Foreseeing from small pieces where a 2-RDM bound needs help: 8 electrons in 8 orbitals of the molecule C=C=C=CO with its C3–C4 bond stretched to 3.40 Å

The molecule C₄H₄O (SMILES C=C=C=CO, with its heavy atoms numbered from the left), with its C3–C4 bond stretched from 1.32 to 3.40 Å. It lies in the xy plane. Bond lengths in Å: C4–O 1.36; C4–H8 1.08. We keep 8 electrons in 8 localized RHF/6-31G orbitals, and freeze the other 28. Filled in the mean field: 1 = σ(C4–O), 2 = sp(C3), 3 = σ(C4–H8), 4 = pz(C4). Empty: 5 = pz(C3), 6 = σ*(C4–O), 7 = σ*(C4–H8), 8 = p(C4).

H = Σ h_pq E_pq + ½ Σ (pq|rs)(E_pq E_rs − δ_qr E_ps), where E_pq = a_p†a_q + b_p†b_q, and a and b annihilate up and down electrons. Our bounds are for this finite model, defined by these rounded integrals, with h_pq = h_qp, (pq|rs) = (qp|rs) = (rs|pq) and all others zero. Repulsion integrals under 12 were replaced by their mean field. All energies are in millihartree.
h11 = −3710, h22 = −2114, h33 = −3419, h44 = −3030, h55 = −1627, h66 = −2709, h77 = −2426, h88 = −3109, h12 = −2, h13 = −180, h16 = −276, h17 = 20, h18 = −59, h23 = −7, h28 = 75, h36 = −12, h37 = −377, h38 = −68, h45 = 38, h67 = 1, h68 = 93, h78 = 63
(11|11) = 786, (11|22) = 156, (11|33) = 383, (11|44) = 461, (11|55) = 134, (11|66) = 698, (11|77) = 369, (11|88) = 491, (22|22) = 641, (22|33) = 164, (22|44) = 177, (22|55) = 533, (22|66) = 162, (22|77) = 154, (22|88) = 198, (33|33) = 666, (33|44) = 501, (33|55) = 139, (33|66) = 416, (33|77) = 628, (33|88) = 501, (44|44) = 568, (44|55) = 150, (44|66) = 484, (44|77) = 459, (44|88) = 526, (55|55) = 574, (55|66) = 138, (55|77) = 132, (55|88) = 164, (66|66) = 676, (66|77) = 396, (66|88) = 521, (77|77) = 653, (77|88) = 461, (88|88) = 620
(14|14) = 29, (16|16) = 184, (17|17) = 13, (18|18) = 27, (25|25) = 81, (34|34) = 67, (36|36) = 22, (37|37) = 151, (38|38) = 61, (46|46) = 35, (47|47) = 32, (48|48) = 31, (67|67) = 18, (68|68) = 40, (78|78) = 30
(11|13) = 19, (11|16) = −76, (11|17) = −38, (11|18) = 22, (11|28) = −18, (11|36) = 45, (11|37) = 71, (11|38) = 31, (11|67) = 16, (11|78) = 41, (22|16) = 16, (22|28) = 37, (22|37) = 16, (22|38) = −18, (33|16) = 77, (33|17) = 26, (33|18) = 19, (33|28) = −18, (33|36) = −36, (33|37) = 28, (33|38) = 41, (33|45) = −12, (33|67) = −20, (33|68) = 40, (44|13) = 21, (44|16) = 98, (44|28) = −20, (44|37) = 108, (44|45) = −14, (44|67) = −16, (44|78) = 14, (55|16) = 12, (55|28) = 32, (55|37) = 12, (55|38) = −13, (66|13) = 16, (66|16) = −32, (66|17) = −33, (66|28) = −19, (66|36) = 31, (66|37) = 89, (66|38) = 16, (66|45) = −12, (66|78) = 34, (77|13) = −15, (77|16) = 69, (77|17) = 31, (77|18) = 16, (77|28) = −17, (77|36) = −30, (77|37) = −32, (77|38) = 38, (77|67) = −14, (77|68) = 34, (88|13) = 21, (88|16) = 89, (88|28) = −24, (88|37) = 116, (88|38) = −13, (88|45) = −12, (88|67) = −24
(13|16) = 15, (13|37) = 17, (14|34) = 27, (14|46) = 30, (14|47) = 16, (16|17) = 15, (16|37) = 31, (16|67) = −29, (17|37) = −18, (18|38) = 24, (18|68) = 26, (34|46) = 26, (34|47) = 41, (36|38) = 15, (36|67) = 13, (36|78) = 14, (37|38) = −16, (37|67) = −20, (38|67) = 17, (38|68) = 21, (38|78) = 34, (46|47) = 15

We want to raise a lower bound on the energy E of the lowest singlet. In a large molecule, trying every condition would be too slow. Can small pieces of it, as in the method of increments, tell us which to add? The variational 2-RDM (two-electron reduced density matrix) lower bound, or bootstrap, is a semidefinite program. Its unknowns are the one- and two-body moments (expectation values), and it minimizes ⟨H⟩ under conditions that the true state meets. The moments that it finds, the minimizer, need not be those of any state. They can be taken real, and averaged over spin rotations and the changes of orbitals' signs that leave H unchanged. We start with the sum rules ⟨N⟩ = 8, ⟨E_pq N⟩ = 8⟨E_pq⟩ and ⟨S²⟩ = 0, and with ⟨O†O⟩ ≥ 0 for every O that removes two electrons (the P condition), adds two (Q) or moves one (G). At each step we try several further conditions, and keep the cheapest that gains at least half as much as the best.

For orbital 1, say, α1 = a1†a1, β1 = b1†b1, α1′ = 1 − α1, n1 = E11, m1 = 2 − n1, q1 = n1 − 1, S1 is its spin, and z1, s1 and d1 project on zero, single and double occupation. A configuration lists the number of electrons in each orbital. The upper bound comes from a truncated configuration-interaction (CI) trial state, here CI with at most two singly occupied orbitals, at −14867.829. Its main configurations, with their weights rounded down, are 22200002 58.6%, 22200011 14.4%, 22200101 14.2%, 22220000 5.4%, 22200110 2.4%, 20202002 1.0%. We build several such states with the help of full CI, which is affordable here, and pick one with a small error. Full CI also guides the search, by showing how much is left to gain. Numbers are computed in floating point unless they are called proved. Proved bounds are rounded outwards. Unproved energies and gains can be off by 1 in their last digit, as we round them so that they add up. Working uses the printed numbers, an expectation value given without working uses the unrounded moments, and a 0 may be a small number rounded.

We group each empty orbital with the filled one with which it has the largest exchange integral (pq|pq), which gives {1,6}, {2,5}, {3,7,8} and {4}. A piece is a few of these groups, with the other orbitals frozen at their mean-field occupations. P, Q and G are exact for two electrons or two holes, so the error starts with pairs of groups. We compare them with the lowest singlet of each such piece that has two to four empty orbitals.
piece | filled orbitals | largest integral that excites both | gap
{1,2,5,6} | σ(C4–O) and sp(C3) | none | 0.059
{1,3,6,7,8} | σ(C4–O) and σ(C4–H8) | (16|37) = 31 | 1.541
{2,3,5,7,8} | sp(C3) and σ(C4–H8) | none | 0.097
{3,4,7,8} | σ(C4–H8) and pz(C4) | none | 1.139
If these errors simply added, the whole bound's would be 2.836.

Step 1. P, Q and G give −14883.322, which leaves a gap of 15.493. We show a few of the moments, rounded, in units of 10⁻⁴. We mostly pick ones that differ a lot from the trial state's, or that a test below depends on.
moment | meaning | trial state | minimizer
d5 | pz(C3) doubly occupied | 181 | 191
n4 | electrons in pz(C4) | 1244 | 2008
m3n4 | holes in σ(C4–H8) times electrons in pz(C4) | 176 | 427
S4·S5 | spin correlation of pz(C4) and pz(C3) | 0 | −114
S4·S8 | spin correlation of pz(C4) and p(C4) | 0 | −339
E61² | a pair from σ(C4–O) to σ*(C4–O) | −1334 | −1658
E73² | a pair from σ(C4–H8) to σ*(C4–H8) | −1262 | −1595
Against the trial state, the minimizer changes the terms of H that move no electrons by +4.55. Among the others, it saves most on moving a pair from σ(C4–O) to σ*(C4–O) (−5.96), then a pair from σ(C4–H8) to σ*(C4–H8) (−5.04), then two electrons from σ(C4–O) and σ(C4–H8) to σ*(C4–O) and σ*(C4–H8) (−3.75).

To find the numbered tests, we scan thousands of simple inequalities at the minimizer, and pick a few that it breaks, favouring short ones with a large estimated gain.

(1) W = S4·S5 − S3·S5 vanishes unless pz(C3) has an unpaired electron. If only orbital 4 has one too, W ≥ −¾, and if only 3 has, W ≥ −¼. If both have, W is 0 in the quartet and ±½√3 in the doublets. So, rounding down, W ≥ −⅞ s5.
⟨⅞ s5 + S4·S5 − S3·S5⟩ = ⅞(84) + (−114) − 9 = −49.5, which is impossible. The trial state gives 0.

(2) X = α4 + α5 + α7 − β3′ − β5 takes integer values, so X(X − 1) ≥ 0.
⟨½X(X − 1)⟩ = ⟨β3′ + β5 − β3′α4 − β3′α5 + β3′β5 − β3′α7 + α4α5 − α4β5 + α4α7 − α5β5 + α5α7 − β5α7⟩ = 152 + 233 − 111 − 77 + 71 − 111 + 13 − 89 + 51 − 191 + 86 − 87 = −60, which is impossible. The trial state gives 7.3.

Erdahl's T1 condition is ⟨O†O + OO†⟩ ≥ 0 for any sum O of products of three annihilators. The three-body terms cancel. T2 is like T1, but for products of a creator followed by two annihilators. Braces limit O to some orbitals. Doublet or quartet limits O to that spin. We can ask that a few orbitals have a positive reduced density matrix, with only the electron numbers and spins that the other orbitals can complete. Its higher moments are new unknowns, shared with any other condition on those orbitals.
A condition's cost is its number of Lagrange multipliers: one for an equation or inequality, and r(r + 1)/2 for each spin block with r rows, which makes 6304 for P, Q and G. Its gain is the rise in the bound when we add it and solve again. Its gain in its piece is defined in the same way, for the piece made of its own orbitals, with the conditions kept so far that lie there.
condition | cost | gain in its piece | gain
T1 on {1,2,5,6} | 220 | 0.030 | 0.006
T1 on {3,4,7,8} | 220 | 1.139 | 0.723
quartet T2 on {1,2,5,6} | 300 | 0.030 | 0.014
T1 on {1,3,6,7,8} | 875 | 1.230 | 3.769
T1 on {2,3,5,7,8} | 875 | 0.067 | 0.416
density matrix of {3,4,7,8} | 945 | 1.139 | 2.645
quartet T2 on {1,3,6,7,8} | 1275 | 1.400 | 6.627
quartet T2 on {2,3,5,7,8} | 1275 | 0.075 | 0.817
We keep T1 on {1,3,6,7,8}, and the gap falls to 11.724.

Step 2.
moment | meaning | trial state | minimizer
n4 | electrons in pz(C4) | 1244 | 1872
m2n5 | holes in sp(C3) times electrons in pz(C3) | 722 | 808
n5q8 | electrons in pz(C3) times excess electrons in p(C4) | 193 | 88
S4·S8 | spin correlation of pz(C4) and p(C4) | 0 | −329
E61E73 | electrons from σ(C4–O) to σ*(C4–O) and from σ(C4–H8) to σ*(C4–H8) | −1 | −608

The negative eigenvalues of the whole T1 matrix, over spin orbitals, add up to −3933 in those units, with most weight on products of the orbitals 347 (11%), 258 (10%), 146 (6%) and 346 (4%). Those of T2 add up to −16838, led by 4†25 (3%), 5†27 (2%), 2†35 (2%) and 3†28 (2%).

(3) X = α5 + β5 + β8 − α2′ − β2′ takes integer values, so X(X − 1) ≥ 0.
⟨½X(X − 1)⟩ = ⟨α2′ + β2′ + α2′β2′ − α2′α5 − β2′α5 − α2′β5 − β2′β5 − α2′β8 − β2′β8 + α5β5 + α5β8 + β5β8⟩ = 212 + 212 + 194 − 199 − 205 − 205 − 199 − 143 − 189 + 193 + 129 + 136 = −64, which is impossible. The trial state gives 0.5.

(4) This tests the spins and occupations of sp(C3), pz(C3) and p(C4) with the T1 operators u = a2a5b8 and v = b2a5a8, writing (u,v) for ⟨u†v + vu†⟩.
(u,u) = ⟨α2α5β8 + α2′α5′β8′⟩ = ⟨α2′ − α2′α5 − α2′β8 + α5β8⟩ = 212 − 199 − 143 + 129 = −1, which is already impossible
(v,v) = ⟨β2α5α8 + β2′α5′α8′⟩ = ⟨β2′ − β2′α5 − β2′α8 + α5α8⟩ = 212 − 205 − 143 + 136 = 0
(u,v) = ⟨−a2†b8†b2a8⟩ = −46
For O = u + v, (O,O) = −1 + 0 + 2(−46) = −93, which is impossible. The trial state gives 0.

condition | cost | gain in its piece | gain
T1 on {3,4,7,8} | 220 | 1.139 | 1.060
quartet T2 on {1,2,5,6} | 300 | 0.030 | 0.006
T1 on {2,3,5,7,8} | 875 | 0.067 | 1.044
quartet T2 on {1,3,6,7,8} | 1275 | 0.201 | 4.409
T1 on {1,3,4,6,7,8} | 2695 | 2.817 | 3.399
The last addition has raised the gain of T1 on {3,4,7,8} from 0.723 to 1.060. We keep quartet T2 on {1,3,6,7,8}, and the gap falls to 7.315.

Step 3.
moment | meaning | trial state | minimizer
m2n5 | holes in sp(C3) times electrons in pz(C3) | 722 | 811
m3n5 | holes in σ(C4–H8) times electrons in pz(C3) | 7 | 296
S4·S8 | spin correlation of pz(C4) and p(C4) | 0 | −163
E82m2 | an electron from sp(C3) to p(C4), times holes in sp(C3) | −18 | 13
E61E73 | electrons from σ(C4–O) to σ*(C4–O) and from σ(C4–H8) to σ*(C4–H8) | −1 | −503

(5) This tests the amplitude for moving an electron from sp(C3) to p(C4) with the T1 operators u = a2b2a5 and v = a2a5b8.
(u,u) = ⟨α2β2α5 + α2′β2′α5′⟩ = ⟨α5 + α2′β2′ − α2′α5 − β2′α5⟩ = 220 + 193 − 199 − 206 = 8
(v,v) = ⟨α2α5β8 + α2′α5′β8′⟩ = ⟨α2′ − α2′α5 − α2′β8 + α5β8⟩ = 214 − 199 − 166 + 148 = −3, which is already impossible
(u,v) = ⟨b8†b2α2′ − b8†b2α5⟩ = 6 − (−18) = 24
For O = u − v, (O,O) = 8 + (−3) − 2(24) = −43, which is impossible. The trial state gives 0.4.

T2′ extends T2 by letting each of its two squares add its own single annihilators, on any of the same orbitals, to O.
From here on, if no candidate gains much, we also try T2′ on one or two pieces of three groups, which we pick by an estimate on the whole molecule.
condition | cost | gain in its piece | gain
T1 on {1,2,4,5,6} | 875 | 0.036 | 0.028
T1 on {2,3,5,7,8} | 875 | 0.067 | 0.471
T1 on {1,3,4,6,7,8} | 2695 | 0.670 | 1.056
T1 on {2,3,4,5,7,8} | 2695 | 2.052 | 0.725
T2′ on {1,2,5,6} | 2928 | 0.059 | 0.020
T2′ on {3,4,7,8} | 2928 | 1.139 | 0.126
We keep T1 on {1,3,4,6,7,8}, and the gap falls to 6.259.

Step 4.
moment | meaning | trial state | minimizer
z2 | sp(C3) empty | 180 | 191
m3n5 | holes in σ(C4–H8) times electrons in pz(C3) | 7 | 300
S2·S8 | spin correlation of sp(C3) and p(C4) | −1 | −40
S4·S8 | spin correlation of pz(C4) and p(C4) | 0 | −111
E61E73 | electrons from σ(C4–O) to σ*(C4–O) and from σ(C4–H8) to σ*(C4–H8) | −1 | −495
Against the trial state, the minimizer changes the terms of H that move no electrons by +5.81. Among the others, it saves most on moving two electrons from σ(C4–O) and σ(C4–H8) to σ*(C4–O) and σ*(C4–H8) (−3.07), then an electron from σ(C4–O) to σ*(C4–O) (−1.61), then two electrons from σ(C4–H8) and p(C4) to σ*(C4–O) and σ*(C4–H8) (−1.37).

The negative eigenvalues of T1 add up to −2503, led by 355 (5%), 257 (4%), 258 (4%) and 278 (4%). Those of T2 add up to −11768, led by 2†35 (4%), 5†27 (3%), 3†28 (2%) and 8†25 (2%).

(6) The spin of p(C4) can couple to sp(C3) only while that holds one electron, and S2·S8 is −¾ in a singlet and ¼ in a triplet. So S2·S8 ≥ −¾ s2.
⟨¾ s2 + S2·S8⟩ = ¾(31) + (−40) = −16.75, which is impossible. The trial state gives 0.2.

condition | cost | gain in its piece | gain
T1 on {3,4,7,8} | 220 | 1.139 | 0.000
T1 on {2,3,5,7,8} | 875 | 0.067 | 0.259
quartet T2 on {1,2,4,5,6} | 1275 | 0.029 | 0.048
T1 on {2,3,4,5,7,8} | 2695 | 2.052 | 0.495
T2′ on {1,2,5,6} | 2928 | 0.059 | 0.098
quartet T2 on {1,3,4,6,7,8} | 4095 | 0.000 | 0.293
T2′ on {1,3,6,7,8} | 10455 | 0.107 | 1.201
T2′ on {2,3,4,5,7,8} | 30201 | 2.274 | 0.816
The last addition has raised the gain of T2′ on {1,2,5,6} from 0.020 to 0.098. We keep T2′ on {1,3,6,7,8}, and the gap falls to 5.058.

Step 5.
moment | meaning | trial state | minimizer
m2m3 | holes in sp(C3) times holes in σ(C4–H8) | 7 | 282
m2n5 | holes in sp(C3) times electrons in pz(C3) | 722 | 783
m3n5 | holes in σ(C4–H8) times electrons in pz(C3) | 7 | 283
E82m2 | an electron from sp(C3) to p(C4), times holes in sp(C3) | −18 | 5
E61E73 | electrons from σ(C4–O) to σ*(C4–O) and from σ(C4–H8) to σ*(C4–H8) | −1 | −448

(7) This tests the amplitude for moving an electron from sp(C3) to p(C4) with the T1 operators u = a2a5b8, v = a2b2a5 and w = a5a8b8.
(u,u) = ⟨α2α5β8 + α2′α5′β8′⟩ = ⟨α2′ − α2′α5 − α2′β8 + α5β8⟩ = 7
(v,v) = ⟨α2β2α5 + α2′β2′α5′⟩ = ⟨α5 + α2′β2′ − α2′α5 − β2′α5⟩ = 4
(w,w) = ⟨α5α8β8 + α5′α8′β8′⟩ = ⟨1 − α5 − α8 − β8 + α5α8 + α5β8 + α8β8⟩ = 1013
(u,v) = ⟨b8†b2α2′ − b8†b2α5⟩ = 18
(u,w) = ⟨a8†a2 − a8†a2α5 − a8†a2β8⟩ = −101
(v,w) = ⟨a8†b8†b2a2⟩ = −17
For O = 10u − 8v + w, (O,O) = 100(7) + 64(4) + 1013 − 160(18) + 20(−101) − 16(−17) = −2659, which is impossible. The trial state gives 1116.

condition | cost | gain in its piece | gain
quartet T2 on {3,4,7,8} | 300 | 1.139 | 0.000
T1 on {1,2,4,5,6} | 875 | 0.036 | 0.093
T1 on {2,3,5,7,8} | 875 | 0.067 | 0.241
density matrix of {1,2,5,6} | 945 | 0.059 | 0.223
quartet T2 on {1,3,4,6,7,8} | 4095 | 0.000 | 0.134
T2′ on {2,3,4,5,7,8} | 30201 | 2.274 | 0.669
We keep T2′ on {2,3,4,5,7,8}, and the gap falls to 4.389.

At two of the five steps, a condition with the largest gain in its piece also gained most in the whole. These five additions cost 45501. Leaving out each addition in turn would lose 0.000, 0.000, 0.291, 1.054 and 0.669. So quartet T2 on {1,3,6,7,8}, for one, could now be dropped. For comparison, P, Q and G would leave 6.932 with all of T1 at a cost of 15792, or 3.312 with all of T2′ at a cost of 164856.

For the conditions that we kept, the Lagrange multipliers write H as a constant plus terms with nonnegative expectation values (a sum-of-squares certificate, too long to print). Rounding them and the trial state, checking in exact arithmetic and rounding the result outwards proves −14872.219 ≤ E ≤ −14867.829.
Evaluating the certificate in the trial state shows where the remaining gap is, rounded so as to add up: 0.055 in P, 0.361 in Q, 0.665 in G, 0.010 in T1 on {1,3,6,7,8}, 0.071 in quartet T2 on {1,3,6,7,8}, 0.415 in T1 on {1,3,4,6,7,8}, 2.699 in T2′ on {1,3,6,7,8} and 0.113 in T2′ on {2,3,4,5,7,8}. Full CI gives −14871.037, so 3.208 of the gap is the trial state's own error.